Classical spins with Dzyaloshinskii–Moriya and single-ion terms on the square bilayer, with J₁, D₁, J₁′ and A

The infinite square bilayer consists of the integer points (x, y, z) with z = 0 or 1, with metric R² = x² + y² + z². Each site has a classical unit vector S in three dimensions, and each pair of class 1 has the energy J₁ S·S′ + D₁ n·(S×S′) and each pair of class 1′ has the energy J₁′ S·S′. For the separation (x, y, z) from S to S′, n is the shortest integer vector along it. Each site adds A S_z².

class | R² | example | pairs per site
1 | 1 | (0,0,0) to (1,0,0), Δz = 0 | 2
1′ | 1 | (0,0,0) to (0,0,1), Δz = ±1 | 1/2

Bound the ground-state energy per site, E₀, for (J₁, D₁, J₁′, A) = (−2, 1, −2, 3), (−6, −6, −1, −2), (6, 1, 1, −2) and (3, −3, 3, −2).

Decimal bounds are rounded outwards (lower ones down, upper ones up). Gaps come from the printed bounds.

The Luttinger–Tisza method relaxes |S| = 1 on every site to ⟨|S|²⟩ = 1 on average. The energy is then a quadratic form in Fourier modes, so E₀ ≥ min λ(k), where λ is the lowest eigenvalue of Λ = ½ Σ M e^(ik·r), summed over the separations r from one sublattice to another, with M the matrix of a bond S·MS′ (and twice the single-ion matrix at r = 0). Here k·r = ux + vy, and the sublattices are those of (0,0,0) and (0,0,1). The nonzero upper entries are
Λ(1x,1x) = Λ(1y,1y) = Λ(2x,2x) = Λ(2y,2y) = J₁(cos u + cos v)
Λ(1x,1z) = Λ(2x,2z) = −D₁ i sin v
Λ(1x,2x) = Λ(1y,2y) = Λ(1z,2z) = (1/2)J₁′
Λ(1y,1z) = Λ(2y,2z) = D₁ i sin u
Λ(1z,1z) = Λ(2z,2z) = J₁(cos u + cos v) + A

Symmetric points of the zone, with some exact eigenvalues, are:
k₁ = (0°, 0°): (4J₁ − J₁′)/2 (×2), (4J₁ + J₁′)/2 (×2), (4J₁ − J₁′ + 2A)/2, (4J₁ + J₁′ + 2A)/2
k₂ = (180°, 0°): −J₁′/2 (×2), J₁′/2 (×2), (2A − J₁′)/2, (J₁′ + 2A)/2
k₃ = (180°, 180°): (−4J₁ − J₁′)/2 (×2), (J₁′ − 4J₁)/2 (×2), (2A − 4J₁ − J₁′)/2, (J₁′ + 2A − 4J₁)/2

For (−2, 1, −2, 3), the largest singular value of M is √5 in class 1 and 2 in class 1′, and the single-ion term is at least 0, so term by term E₀ ≥ −2·√5 − (1/2)·2 ≥ −5.48.
In floating point, λ = −5, −1, 3 at the symmetric points. The least found is −5, at k₁. A grid of N steps along each reciprocal period misses at most B(2π/N)²/8, where B sums bounds on Λ's second derivatives in those phases. With B = 6, the grids N = 8, 64, 8192 (refined only where needed, in interval arithmetic) each have the least λ = −5, and so prove E₀ ≥ −5.47, −5.0073, −5.0001.
Parallel spins along (0,1,0) have energies per site, coupling by coupling, of (−4, 0, −1, 0) and E = −5. So −5.0001 ≤ E₀ ≤ −5. Relative to the size of the upper bound, the gaps were 9.6% (terms) and 0.0020% (Luttinger–Tisza, all from the grid and rounding).

For (−6, −6, −1, −2), the largest singular value of M is √72 in class 1 and 1 in class 1′, and the single-ion term is at least −2, so term by term E₀ ≥ −2·√72 − (1/2)·1 − 2 ≥ −19.48.
Here λ = −29/2, −5/2, 19/2 at the symmetric points. The least found is −16.2986, at k = (34.7°, 34.7°). With B = 24, the grids N = 8, 64, 8192 have the least λ = −16.1015, −16.2967, −16.2986, and so prove E₀ ≥ −18.0, −16.326, −16.2987. The eigenvector there is elliptical, with axis ratio 0.81 on the first sublattice.
Coplanar spins, optimized in the 20-site cell with periods (1,1,0), (5,−5,0) (directions not listed), have energies (−9.6762, −4.9709, −1/2, −1.0976) and E ≤ −16.2447. So −16.2987 ≤ E₀ ≤ −16.2447. The gaps were 20% (terms) and 0.33% (Luttinger–Tisza).

For (6, 1, 1, −2), the largest singular value of M is √37 in class 1 and 1 in class 1′, and the single-ion term is at least −2, so term by term E₀ ≥ −2·√37 − (1/2)·1 − 2 ≥ −14.67.
Here λ = 19/2, −5/2, −29/2 at the symmetric points. The least found is −29/2, at k₃. With B = 14, the grids N = 8, 64, 8192 each have the least λ = −29/2, and so prove E₀ ≥ −15.6, −14.517, −14.5001.
Collinear spins with periods (1,1,0), (1,−1,0), pointing along [0,0,−1] at (0,0,0), (1,0,1); [0,0,1] at (1,0,0), (0,0,1), have energies (−12, 0, −1/2, −2) and E = −29/2. So −14.5001 ≤ E₀ ≤ −29/2. The gaps were 1.2% (terms) and 0.00069% (Luttinger–Tisza, all from the grid and rounding).

For (3, −3, 3, −2), the largest singular value of M is √18 in class 1 and 3 in class 1′, and the single-ion term is at least −2, so term by term E₀ ≥ −2·√18 − (1/2)·3 − 2 ≥ −11.99.
Here λ = 5/2, −7/2, −19/2 at the symmetric points. The least found is −10.0498, at k = (147°, 147°). With B = 12, the grids N = 8, 64, 8192 have the least λ = −9.9665, −10.0493, −10.0498, and so prove E₀ ≥ −10.90, −10.064, −10.0499. The eigenvector there is elliptical, with axis ratio 0.66 on the first sublattice.
Coplanar spins, optimized in the 34-site cell with periods (1,1,0), (−8,9,0) (directions not listed), have energies (−5.0245, −2.1985, −3/2, −1.2307) and E ≤ −9.9537. So −10.0499 ≤ E₀ ≤ −9.9537. The gaps were 20% (terms) and 0.97% (Luttinger–Tisza).